Cutting planes from counting electrons and coupling spins: 7 electrons in 5 orbitals of the radical F[N]Cl

The radical ClFN (SMILES F[N]Cl). It lies in the xy plane. Bond lengths in Å: N–Cl 1.64. We keep 7 electrons in 5 atom-centred combinations of ROHF/def2-SVP orbitals of the doublet, and freeze the other 26. They are 1 = sp(N→Cl), 2 = sp(Cl→N), 3 = pz(Cl), 4 = p(Cl), 5 = pz(N).

H = Σ h_pq E_pq + ½ Σ (pq|rs)(E_pq E_rs − δ_qr E_ps), where E_pq = a_p†a_q + b_p†b_q, and a and b annihilate up and down electrons. Our bounds are for this finite model, defined by these rounded integrals, with h_pq = h_qp, (pq|rs) = (qp|rs) = (rs|pq) and all others zero. All energies are in millihartree.
h11 = −3359, h22 = −3428, h33 = −3096, h44 = −3104, h55 = −2797, h12 = −488, h14 = −6, h24 = −5, h35 = −114
(11|11) = 906, (11|22) = 458, (11|33) = 339, (11|44) = 345, (11|55) = 689, (22|22) = 637, (22|33) = 508, (22|44) = 508, (22|55) = 358, (33|33) = 541, (33|44) = 478, (33|55) = 289, (44|44) = 534, (44|55) = 289, (55|55) = 702
(12|12) = 19, (13|13) = 2, (14|14) = 3, (15|15) = 62, (23|23) = 43, (24|24) = 44, (25|25) = 4, (34|34) = 30, (35|35) = 3, (45|45) = 1
(11|12) = 27, (11|14) = 3, (11|24) = 3, (11|35) = 8, (22|12) = 39, (22|14) = 1, (22|24) = 1, (22|35) = 11, (33|12) = 12, (33|24) = −1, (33|35) = 2, (44|12) = 12, (44|24) = −2, (44|35) = 2, (55|12) = 3, (55|24) = 1, (55|35) = −1
(12|14) = 1, (12|24) = 1, (12|35) = 6, (13|15) = 5, (13|23) = 1, (13|25) = 2, (14|24) = 2, (15|23) = 13, (15|25) = 3, (15|45) = 1, (23|25) = 8

How far can a lower bound on the energy E of the lowest doublet be raised by linear inequalities that can be derived by hand, with no new matrix conditions? The variational 2-RDM (two-electron reduced density matrix) lower bound, or bootstrap, is a semidefinite program. Its unknowns are the one- and two-body moments (expectation values), and it minimizes ⟨H⟩ under conditions that the true state meets. The moments that it finds, the minimizer, need not be those of any state. They can be taken real, and averaged over spin rotations and the changes of orbitals' signs that leave H unchanged. For an open shell, averaging over rotations makes the program smaller but the bound weaker. We start with the sum rules ⟨N⟩ = 7, ⟨E_pq N⟩ = 7⟨E_pq⟩ and ⟨S²⟩ = ¾, and with ⟨O†O⟩ ≥ 0 for every O that removes two electrons (the P condition), adds two (Q) or moves one (G). At each step we try several further conditions, and keep the cheapest that gains at least half as much as the best.

For orbital 1, say, α1 = a1†a1, β1 = b1†b1, α1′ = 1 − α1, n1 = E11, m1 = 2 − n1, q1 = n1 − 1, S1 is its spin, and z1 and s1 project on zero and single occupation. A configuration lists the number of electrons in each orbital. The upper bound comes from a trial state, here the lowest doublet eigenvector, at −13817.971. Its main configurations, with their weights rounded down, are 11221 53.0%, 20221 21.4%, 02221 15.1%, 11122 5.6%, 02122 3.4%, 20122 1.1%. Numbers are computed in floating point unless they are called proved. Proved bounds are rounded outwards. Unproved energies and gains can be off by 1 in their last digit, as we round them so that they add up. Working uses the printed numbers, an expectation value given without working uses the unrounded moments, and a 0 may be a small number rounded.

Step 1. P, Q and G give −13820.280, which leaves a gap of 2.309. We show a few of the moments, rounded, in units of 10⁻⁵. We mostly pick ones that differ a lot from the trial state's, or that a test below depends on.
moment | meaning | trial state | minimizer
q5 | excess electrons in pz(N) | 10255 | 10061
s5 | pz(N) singly occupied | 89719 | 89912
z4 | p(Cl) empty | 36 | 47
S1·S5 | spin correlation of sp(N→Cl) and pz(N) | 2851 | 5150
S2·S5 | spin correlation of sp(Cl→N) and pz(N) | −3073 | −5512
S4·S5 | spin correlation of p(Cl) and pz(N) | 0 | 24
E23² | a pair from pz(Cl) to sp(Cl→N) | −1555 | −2067
Against the trial state, the minimizer changes the terms of H that move no electrons by −5.10. Among the others, it saves most on moving a pair from pz(Cl) to sp(Cl→N) (−0.22), then a pair from sp(N→Cl) to pz(N) (−0.19), then a pair from p(Cl) to sp(Cl→N) (−0.11).

To find the numbered tests, we scan thousands of simple inequalities at the minimizer, and pick a few that it breaks, favouring short ones with a large estimated gain.

(1) X = m3 − q5, or 3 less the electrons in pz(Cl) and pz(N), takes integer values, so X² ≥ X.
⟨X⟩ = ⟨m3 − q5⟩ = 10478 − 10061 = 417
⟨X²⟩ = ⟨1 + m3 + 2 z3 − s5 − 2 m3q5⟩ = 100000 + 10478 + 2(49) − 89912 − 2(10251) = 162
⟨½X(X − 1)⟩ = ½(162) − ½(417) = −127.5, which is impossible. The trial state gives 42. Mixing in 127.5/169.5 ≈ 75% of the trial state would repair it, so alone it can close at most that much of the gap.

(2) The spin of pz(N) can couple to p(Cl) only while that holds one electron, and S4·S5 is −¾ in a singlet and ¼ in a triplet. So S4·S5 ≤ ¼ s4.
⟨¼ s4 − S4·S5⟩ = ¼(3) − 24 = −23.25, which is impossible. The trial state gives 0.2.

(3) Let F be the part of H on sp(N→Cl), sp(Cl→N) and pz(N), with the mean field of electrons outside (2 in orbital 3, 2 in orbital 4), which makes h11 = −1996, h22 = −1483, h55 = −1645, h12 = −443, h15 = 0 and h25 = 0.
Diagonalizing it for each number of electrons and spin that can occur there, and rounding down to eighths, shows that F is at least: (0, 0) 0, (1, ½) −2251.5, (2, 0) −3746.375, (2, 1) −3353, (3, ½) −4313.75, (3, 3/2) −3704, (4, 0) −4255, (4, 1) −4067.125, (5, ½) −3511.125, (6, 0) −2153.
With X = n1 + n2 + n5 − 3 and T = S1 + S2 + S5, it follows that F ≥ L = −4384.25 − 143 X + 272 X² + 94 T². This is a subsystem constraint.
As plain numbers, the minimizer has ⟨F⟩ = −4308.95, ⟨X⟩ = 0.10576, ⟨X²⟩ = 0.10771 and ⟨T²⟩ = 0.67224, so ⟨F − L⟩ = −4308.95 + 4384.25 + 143(0.10576) − 272(0.10771) − 94(0.67224) = −2.064, which is impossible. The trial state gives 0.39. So alone it can close at most 2.064/2.454 ≈ 84% of the gap.

A triangle inequality says that the probabilities of an occupation pattern on three spin orbitals and of its opposite have a nonnegative sum.
A condition's cost is its number of Lagrange multipliers: one for an equation or inequality, and r(r + 1)/2 for each spin block with r rows, which makes 1000 for P, Q and G. Its gain is the rise in the bound when we add it and solve again.
condition | cost | gain
(1) alone | 1 | 0.079
(2) alone | 1 | 0.019
(3) alone | 1 | 1.039
(1), (2) and (3) | 3 | 1.107
(1) for every choice of orbitals | 10 | 0.079
(2) for every choice of orbitals | 20 | 0.019
all triangle inequalities | 240 | 0.038
We keep (3) alone, and the gap falls to 1.270.

Step 2. The unit is now 10⁻⁴.
moment | meaning | trial state | minimizer
q2 | excess electrons in sp(Cl→N) | −392 | −143
z4 | p(Cl) empty | 4 | 7
S2·S5 | spin correlation of sp(Cl→N) and pz(N) | −307 | −493
S4·S5 | spin correlation of p(Cl) and pz(N) | 0 | 3
E53 | an electron from pz(Cl) to pz(N) | 2948 | 2985

(4) While p(Cl) holds one electron, the other orbitals have spin 0 or 1, to make ½ in all. Then S4·S = ½(S² + S4² − (S − S4)²) is ¾ or −¼. So S4·S ≤ ¾ s4.
⟨S4·S⟩ = ⟨¾ s4 + S1·S4 + S2·S4 + S3·S4 + S4·S5⟩ = ¾(0) + 0 + 0 + 0 + 3 = 3
⟨¾ s4 − S4·S⟩ = ¾(0) − 3 = −3, which is impossible. The trial state gives 0.

(5) W = S2·S4 − 3 S4·S5 vanishes unless p(Cl) has an unpaired electron. If only orbital 2 has one too, W ≥ −¾, and if only 5 has, W ≥ −¾. If both have, W is −½ in the quartet and ½ ± ½√13 in the doublets. So, rounding down, W ≥ −(11/8) s4.
⟨(11/8) s4 + S2·S4 − 3 S4·S5⟩ = (11/8)(0) + 0 − 3(3) = −9, which is impossible. The trial state gives 0.1.

condition | cost | gain
(4) alone | 1 | 0.043
(5) alone | 1 | 0.043
(1) alone | 1 | 0.024
(4) and (5) | 2 | 0.043
(4) for every choice of orbitals | 5 | 0.043
(1) for every choice of orbitals | 10 | 0.024
(5) for every choice of orbitals | 60 | 0.043
We keep (4) alone, and the gap falls to 1.227.

Step 3.
moment | meaning | trial state | minimizer
q2 | excess electrons in sp(Cl→N) | −392 | −136
q1q2 | excess electrons in sp(N→Cl) times excess electrons in sp(Cl→N) | −4115 | −4167
q2q5 | excess electrons in sp(Cl→N) times excess electrons in pz(N) | 233 | 343
S2·S5 | spin correlation of sp(Cl→N) and pz(N) | −307 | −493
E53 | an electron from pz(Cl) to pz(N) | 2948 | 2986

(6) X = q1 + q2, the electrons in sp(N→Cl) and sp(Cl→N) less 2, takes integer values, so X² ≥ X.
⟨X⟩ = ⟨q1 + q2⟩ = 193 + (−136) = 57
⟨X²⟩ = ⟨2 − s1 − s2 + 2 q1q2⟩ = 20000 − 5824 − 5804 + 2(−4167) = 38
⟨½X(X − 1)⟩ = ½(38) − ½(57) = −9.5, which is impossible. The trial state gives 7.7. So alone it can close at most 9.5/17.2 ≈ 55% of the gap.

(7) X = α1 + α2 − α4′ − β5 takes integer values, so X(X − 1) ≥ 0.
⟨½X(X − 1)⟩ = ⟨α4′ + β5 + α1α2 − α1α4′ − α1β5 − α2α4′ − α2β5 + α4′β5⟩ = 6 + 5527 + 28 − 6 − 2580 − 6 − 2979 + 3 = −7, which is impossible. The trial state gives 2.8. So alone it can close at most 7/9.8 ≈ 71% of the gap.

condition | cost | gain
(6) alone | 1 | 0.014
(7) alone | 1 | 0.033
(5) alone | 1 | 0.000
(6) and (7) | 2 | 0.033
(6) for every choice of orbitals | 10 | 0.025
(7) for every choice of orbitals | 20 | 0.033
(5) for every choice of orbitals | 60 | 0.000
all triangle inequalities | 240 | 0.017
The last addition has cut the gain of (5) from 0.043 to 0.000. We keep (7) alone, and the gap falls to 1.194.

In one more step we solve with 5 conditions, but the one that we would keep narrows the gap by under 1%. We stop without it.

Erdahl's T1 condition is ⟨O†O + OO†⟩ ≥ 0 for any sum O of products of three annihilators. The three-body terms cancel. T2 is like T1, but for products of a creator followed by two annihilators. T2′ extends T2 by letting each of its two squares add its own single annihilators, on any of the same orbitals, to O.
These three additions cost 3, and close 48% of the gap. Leaving out each addition in turn would lose 1.048, 0.046 and 0.033. For comparison, P, Q and G would leave 1.208 with all of T1 at a cost of 875, or 0.029 with all of T2′ at a cost of 10455. On top of all of T2′, our inequalities would add next to nothing.

For the member of the multiplet with Sz = S, which S₊ annihilates, instead of the average over rotations, P, Q and G alone would cost 2795 and leave an energy gap of 0.147.

For the conditions that we kept, the Lagrange multipliers write H as a constant plus terms with nonnegative expectation values (a sum-of-squares certificate, too long to print). Rounding them and the trial state, checking in exact arithmetic and rounding the result outwards proves −13819.166 ≤ E ≤ −13817.971.
Evaluating the certificate in the trial state shows where the remaining gap is, rounded so as to add up: 0.032 in P, 0.449 in Q, 0.426 in G, 0.270 in (3) and 0.017 in (7). The other condition has under 0.001.